Do the charges −1, −1.1 and 3/2 bind at masses 1, 2/3 and 1/4?

In the 3D continuum (ħ = 1), three particles with masses 1, 2/3 and 1/4 and charges −1, −1.1 and 3/2 have
H = p₁²/2 + 3p₂²/4 + 2p₃² + 1.1/r₁₂ − 3/(2r₁₃) − 1.65/r₂₃.
E is the bottom of the spectrum at zero total momentum.

Final and intermediate bounds are rounded outwards (lower ones down, upper ones up), with their coefficients rounded in the safe direction. Percentages come from the printed numbers.

1. The threshold. The atom 13 has reduced mass 0.2 and energy −0.225 and the atom 23 has reduced mass 2/11 and energy −0.2475, so binding means E < −0.2475. Far away, particle 1 feels −0.4/r, which guarantees some binding but not how much.

2. One exponential. Any state's mean energy bounds E from above. Put r₁₂ = x + y, r₁₃ = x + z, r₂₃ = y + z, with volume r₁₂r₁₃r₂₃ dx dy dz. For the weight exp(−αx − βy − γz), let Π = αβγ. In units of 1/Π³, the overlap (the integral of 1) is 2(α + β + γ)(αβ + αγ + βγ) − 4Π, and the integral of 1/r₁₂ is 2α²β² + (α + β + γ)Π. By parts, ψ = e^(−F) has ⟨p²⟩ = ⟨∇²F⟩/2. Between two exponentials with exponents a, b and a′, b′ at a particle, its p² gives (a + b)(a′ + b′) − (ab′ + a′b)(1 − cos θ), with θ the angle there, and the integral of 1 − cos θ₁ is 4α²(β + γ). Take ψ = exp(−r₁₂/2 − 3r₁₃ − 3r₂₃).
ψ² has (α, β, γ) = (7, 7, 12), Π = 588 and overlap 2·26·217 − 4·588 = 8932. 1/r₁₂ gives 2·49² + 15288 = 20090, 1/r₁₃ gives 2·84² + 15288 = 29400 and 1/r₂₃ gives 2·84² + 15288 = 29400.
Then p₁² gives (1/2)·20090 + 3·29400 = 98245, p₂² gives (1/2)·20090 + 3·29400 = 98245 and p₃² gives 3·29400 + 3·29400 = 176400. The kinetic energy is (1/2)·98245 + (3/4)·98245 + 2·176400 = 1902425/4 and the net attraction is −1.1·20090 + (3/2)·29400 + 1.65·29400 = 70511.
Multiplying the exponents by λ gives ⟨H⟩ ≤ 53.2475λ² − 7.89420λ. At λ ≈ 0.07413, E ≤ −7.89420²/(4·53.2475) ≤ −0.29258. That is 18.2% below −0.2475.

3. Two exponentials. Take ψ = φ + 0.9χ, with φ = exp(−r₁₂ − 2r₁₃ − 6r₂₃) and χ = exp(−r₁₂ − 6r₁₃ − 2r₂₃).
φ² has (α, β, γ) = (6, 14, 16), Π = 1344 and overlap 2·36·404 − 4·1344 = 23712. 1/r₁₂ gives 2·84² + 48384 = 62496, 1/r₁₃ gives 2·96² + 48384 = 66816 and 1/r₂₃ gives 2·224² + 48384 = 148736.
Then p₁² gives 62496 + 2·66816 = 196128, p₂² gives 62496 + 6·148736 = 954912 and p₃² gives 2·66816 + 6·148736 = 1026048. The kinetic energy is (1/2)·196128 + (3/4)·954912 + 2·1026048 = 2866344 and the net attraction is −1.1·62496 + (3/2)·66816 + 1.65·148736 = 276892.8.
φχ has (α, β, γ) = (10, 10, 16), Π = 1600 and overlap 2·36·420 − 4·1600 = 23840. 1/r₁₂ gives 2·100² + 57600 = 77600, 1/r₁₃ gives 2·160² + 57600 = 108800 and 1/r₂₃ gives 2·160² + 57600 = 108800. The three 1 − cos θ give 10400, 10400 and 20480.
Then p₁² gives 21·23840 − 8·10400 = 417440, p₂² gives 21·23840 − 8·10400 = 417440 and p₃² gives 64·23840 − 40·20480 = 706560. The kinetic energy is (1/2)·417440 + (3/4)·417440 + 2·706560 = 1934920 and the net attraction is −1.1·77600 + (3/2)·108800 + 1.65·108800 = 257360.
χ² has (α, β, γ) = (14, 6, 16), Π = 1344 and overlap 2·36·404 − 4·1344 = 23712. 1/r₁₂ gives 2·84² + 48384 = 62496, 1/r₁₃ gives 2·224² + 48384 = 148736 and 1/r₂₃ gives 2·96² + 48384 = 66816.
Then p₁² gives 62496 + 6·148736 = 954912, p₂² gives 62496 + 2·66816 = 196128 and p₃² gives 6·148736 + 2·66816 = 1026048. The kinetic energy is (1/2)·954912 + (3/4)·196128 + 2·1026048 = 2676648 and the net attraction is −1.1·62496 + (3/2)·148736 + 1.65·66816 = 264604.8.
Relative to φ², the other two have the weights 1.8·(21/25)³ ≈ 1.066867 and 0.81·1³ = 0.81. The sums are about 68352.8 for the norm, 7098730 for the kinetic energy and 765792 for the attraction.
Multiplying the exponents by λ gives ⟨H⟩ ≤ 103.855λ² − 11.2035λ. At λ ≈ 0.05394, E ≤ −11.2035²/(4·103.855) ≤ −0.30214.

Result: E ≤ −0.30214. The system is bound by at least 0.30214 − 0.2475 = 0.05464, or about 22.1% of the atom's binding energy. A large basis gives −0.31333 (uncertified), so the proof finds about 83% of the binding.
Step 3's state has ⟨1/r₁₂⟩ ≤ 0.155, ⟨1/r₁₃⟩ ≈ 0.239 and ⟨1/r₂₃⟩ ≈ 0.252. So it stays below −0.2475 while the coefficient of 1/r₁₂ is under 1.1 + 0.05464/0.155 ≥ 1.45.

Second case. Three particles with masses 1, 2/3 and 1/4 and charges −1, −1.2 and 3/2 have
H = p₁²/2 + 3p₂²/4 + 2p₃² + 1.2/r₁₂ − 3/(2r₁₃) − 1.8/r₂₃.

1. The threshold. The atom 13 has reduced mass 0.2 and energy −0.225 and the atom 23 has reduced mass 2/11 and energy −81/275, so binding means E < −81/275 ≈ −0.29455. Far away, particle 1 feels −0.3/r, which guarantees some binding but not how much.

2. One exponential. Take ψ = exp(−r₁₂/2 − 2r₁₃ − 7r₂₃/2).
ψ² has (α, β, γ) = (5, 8, 11), Π = 440 and overlap 2·24·183 − 4·440 = 7024. 1/r₁₂ gives 2·40² + 10560 = 13760, 1/r₁₃ gives 2·55² + 10560 = 16610 and 1/r₂₃ gives 2·88² + 10560 = 26048.
Then p₁² gives (1/2)·13760 + 2·16610 = 40100, p₂² gives (1/2)·13760 + (7/2)·26048 = 98048 and p₃² gives 2·16610 + (7/2)·26048 = 124388. The kinetic energy is (1/2)·40100 + (3/4)·98048 + 2·124388 = 342362 and the net attraction is −1.2·13760 + (3/2)·16610 + 1.8·26048 = 55289.4.
Multiplying the exponents by λ gives ⟨H⟩ ≤ 48.7418λ² − 7.87149λ. At λ ≈ 0.08075, E ≤ −7.87149²/(4·48.7418) ≤ −0.31779. That is 7.9% below −81/275.

3. Two exponentials. Take ψ = φ + 0.9χ, with φ = exp(−r₁₂ − 2r₁₃ − 7r₂₃) and χ = exp(−r₁₂ − 7r₁₃ − 3r₂₃).
φ² has (α, β, γ) = (6, 16, 18), Π = 1728 and overlap 2·40·492 − 4·1728 = 32448. 1/r₁₂ gives 2·96² + 69120 = 87552, 1/r₁₃ gives 2·108² + 69120 = 92448 and 1/r₂₃ gives 2·288² + 69120 = 235008.
Then p₁² gives 87552 + 2·92448 = 272448, p₂² gives 87552 + 7·235008 = 1732608 and p₃² gives 2·92448 + 7·235008 = 1829952. The kinetic energy is (1/2)·272448 + (3/4)·1732608 + 2·1829952 = 5095584 and the net attraction is −1.2·87552 + (3/2)·92448 + 1.8·235008 = 456624.
φχ has (α, β, γ) = (11, 12, 19), Π = 2508 and overlap 2·42·569 − 4·2508 = 37764. 1/r₁₂ gives 2·132² + 105336 = 140184, 1/r₁₃ gives 2·209² + 105336 = 192698 and 1/r₂₃ gives 2·228² + 105336 = 209304. The three 1 − cos θ give 15004, 17280 and 33212.
Then p₁² gives 24·37764 − 9·15004 = 771300, p₂² gives 32·37764 − 10·17280 = 1035648 and p₃² gives 90·37764 − 55·33212 = 1572100. The kinetic energy is (1/2)·771300 + (3/4)·1035648 + 2·1572100 = 4306586 and the net attraction is −1.2·140184 + (3/2)·192698 + 1.8·209304 = 497573.4.
χ² has (α, β, γ) = (16, 8, 20), Π = 2560 and overlap 2·44·608 − 4·2560 = 43264. 1/r₁₂ gives 2·128² + 112640 = 145408, 1/r₁₃ gives 2·320² + 112640 = 317440 and 1/r₂₃ gives 2·160² + 112640 = 163840.
Then p₁² gives 145408 + 7·317440 = 2367488, p₂² gives 145408 + 3·163840 = 636928 and p₃² gives 7·317440 + 3·163840 = 2713600. The kinetic energy is (1/2)·2367488 + (3/4)·636928 + 2·2713600 = 7088640 and the net attraction is −1.2·145408 + (3/2)·317440 + 1.8·163840 = 596582.4.
Relative to φ², the other two have the weights 1.8·(144/209)³ ≈ 0.5887367 and 0.81·(27/40)³ ≈ 0.2491130. The sums are about 65458.7 for the norm, 9396900 for the kinetic energy and 898180 for the attraction.
Multiplying the exponents by λ gives ⟨H⟩ ≤ 143.555λ² − 13.7213λ. At λ ≈ 0.04779, E ≤ −13.7213²/(4·143.555) ≤ −0.32787.

Result: E ≤ −0.32787. The system is bound by at least 0.32787 − 81/275 ≥ 0.03332, or about 11.3% of the atom's binding energy. A large basis gives −0.33904 (uncertified), so the proof finds about 75% of the binding.
Step 3's state has ⟨1/r₁₂⟩ ≤ 0.151, ⟨1/r₁₃⟩ ≈ 0.208 and ⟨1/r₂₃⟩ ≈ 0.291. So it stays below −81/275 while the coefficient of 1/r₁₂ is under 1.2 + 0.03332/0.151 ≥ 1.42.